Frustrating spins 1 and 7/2 on a singly bridged pair of triangles

Sites 1, 2, 4, 6 have spin s = 7/2; sites 3, 5 have spin s = 1. H = Σ J Sᵢ·Sⱼ over 7 bonds:
J = 3 on 1–3, 2–3, 4–5, 5–6
J = 2 on 3–4
J = x on 1–2, 4–6
As x rises from 0, bound the first point x* at which the ground state's total spin changes.

Bounds are rounded outwards (lower ones down, upper ones up), and the intercepts and slopes of the states' lines are rounded up. Percentages come from the printed bounds.

Write H = A + xB. For x ≤ 0, Lieb–Mattis applies to the sublattices {1,2,4,6} and {3,5}, of spins 4×7/2 = 14 and 2×1 = 2, so S = 12. Let E be the lowest energy with S = 12, and F that of the other 16 sectors. Certified diagonalization (0.1 s) gives, at x = 0:
S | multiplets | energy ≥ | slope ⟨B⟩ ≤
8 | 254 | −49.841 | 21.178
9 | 195 | −51.085 | 21.767
10 | 141 | −52.299 | 22.534
11 | 96 | −53.481 | 23.440
12 | 60 | −54.632 | 24.449
13 | 33 | −33.773 | 24.438
14 | 15 | −9.961 | 24.423
15 | 5 | 18.112 | 24.434
The 9 sectors left out have energy ≥ −48.569.

Split B into solvable pieces:
  S₁·S₂ ≥ −(7/2)×(7/2 + 1) = −15.75
  S₄·S₆ ≥ −(7/2)×(7/2 + 1) = −15.75
So B ≥ −15.75 − 15.75 = −31.5. By Weyl, F ≥ −53.481 − 31.5x while E's state at x = 0 gives E ≤ −54.631 + 24.449x, so x* ≥ 1.15/55.949 ≥ 0.0205.

E and F are concave, so they lie above their chords and below their states' lines ⟨A⟩ + x⟨B⟩. The spin holds while one of E's lines is under F's chords, and has changed once one of F's lines is under E's chords. A coarse scan first finds the spin changed at x = 1, so start there.
x = 1: E ≥ −30.198 with line −54.612 + 24.416x, and F ≥ −49.619 (S = 3) with line −29.249 − 20.368x.
  −54.631 + 24.449x minus F's chord is −1.15 at 0 and 19.437 at 1, so x* ≥ 1×1.15/20.587 ≥ 0.055.
  −29.249 − 20.368x minus E's chord is 25.383 at 0 and −19.419 at 1, so x* ≤ 1×25.383/44.802 ≤ 0.57.
x = 0.3: E ≥ −47.299 with line −54.63 + 24.442x, and F ≥ −46.75 (S = 11) with line −53.053 + 21.015x.
  [0, 0.3] is safe: at worst, at 0.3, −47.297 < −46.750.
  −54.63 + 24.442x minus F's chord is −0.5474 at 0.3 and 19.431 at 1, so x* ≥ 0.3 + 0.7×0.5474/19.9784 ≥ 0.31.
  −53.053 + 21.015x minus E's chord is 0.5505 at 0.3 and −1.84 at 1, so x* ≤ 0.3 + 0.7×0.5505/2.3905 ≤ 0.47.
x = 0.5: E ≥ −42.411 with line −54.628 + 24.436x, and F ≥ −43.315 (S = 9) with line −47.14 + 7.653x.
  −54.628 + 24.436x minus F's chord is −0.5472 at 0.3 and 0.905 at 0.5, so x* ≥ 0.3 + 0.2×0.5472/1.4522 ≥ 0.375.
  −47.14 + 7.653x minus E's chord is 2.4549 at 0.3 and −0.9025 at 0.5, so x* ≤ 0.3 + 0.2×2.4549/3.3574 ≤ 0.447.
x = 0.4: E ≥ −44.855 with line −54.629 + 24.439x, and F ≥ −44.705 (S = 11) with line −52.663 + 19.897x.
  [0.3, 0.4] is safe: at worst, at 0.4, −44.853 < −44.705.
  −54.628 + 24.436x minus F's chord is −0.1486 at 0.4 and 0.905 at 0.5, so x* ≥ 0.4 + 0.1×0.1486/1.0536 ≥ 0.414.
  −52.663 + 19.897x minus E's chord is 0.1508 at 0.4 and −0.3035 at 0.5, so x* ≤ 0.4 + 0.1×0.1508/0.4543 ≤ 0.434.
x = 0.44: E ≥ −43.8769 with line −54.6292 + 24.4372x, and F ≥ −43.9713 (S = 10) with line −49.415 + 12.3723x.
  −54.6292 + 24.4372x minus F's chord is −0.14932 at 0.4 and 0.094468 at 0.44, so x* ≥ 0.4 + 0.04×0.14932/0.243788 ≥ 0.4244.
  −49.415 + 12.3723x minus E's chord is 0.38892 at 0.4 and −0.094288 at 0.44, so x* ≤ 0.4 + 0.04×0.38892/0.483208 ≤ 0.4322.
x = 0.43: E ≥ −44.1213 with line −54.6293 + 24.4375x, and F ≥ −44.1125 (S = 11) with line −52.542 + 19.6037x.
  [0.4, 0.43] is safe: at worst, at 0.43, −44.121 < −44.113.
  −54.6292 + 24.4372x minus F's chord is −0.008704 at 0.43 and 0.094468 at 0.44, so x* ≥ 0.43 + 0.01×0.008704/0.103172 ≥ 0.4308.
  −52.542 + 19.6037x minus E's chord is 0.008891 at 0.43 and −0.039472 at 0.44, so x* ≤ 0.43 + 0.01×0.008891/0.048363 ≤ 0.4319.

So 0.4308 ≤ x* ≤ 0.4319. The width is 0.26% of the lower end, and Weyl's bound reached 4.8% of that end. To first order in x, S = 11 would cross at (−53.481 + 54.632)/(24.449 − 23.44) ≈ 1.14. Classical spins start to cant near 0.429. Further diagonalization finds a ground state with S = 10 at x = 0.433; S = 3 at x = 1; S = 0 at x = 2, 3 and 4; S = 1 at x = 6; S = 0 at x = 10 and 20.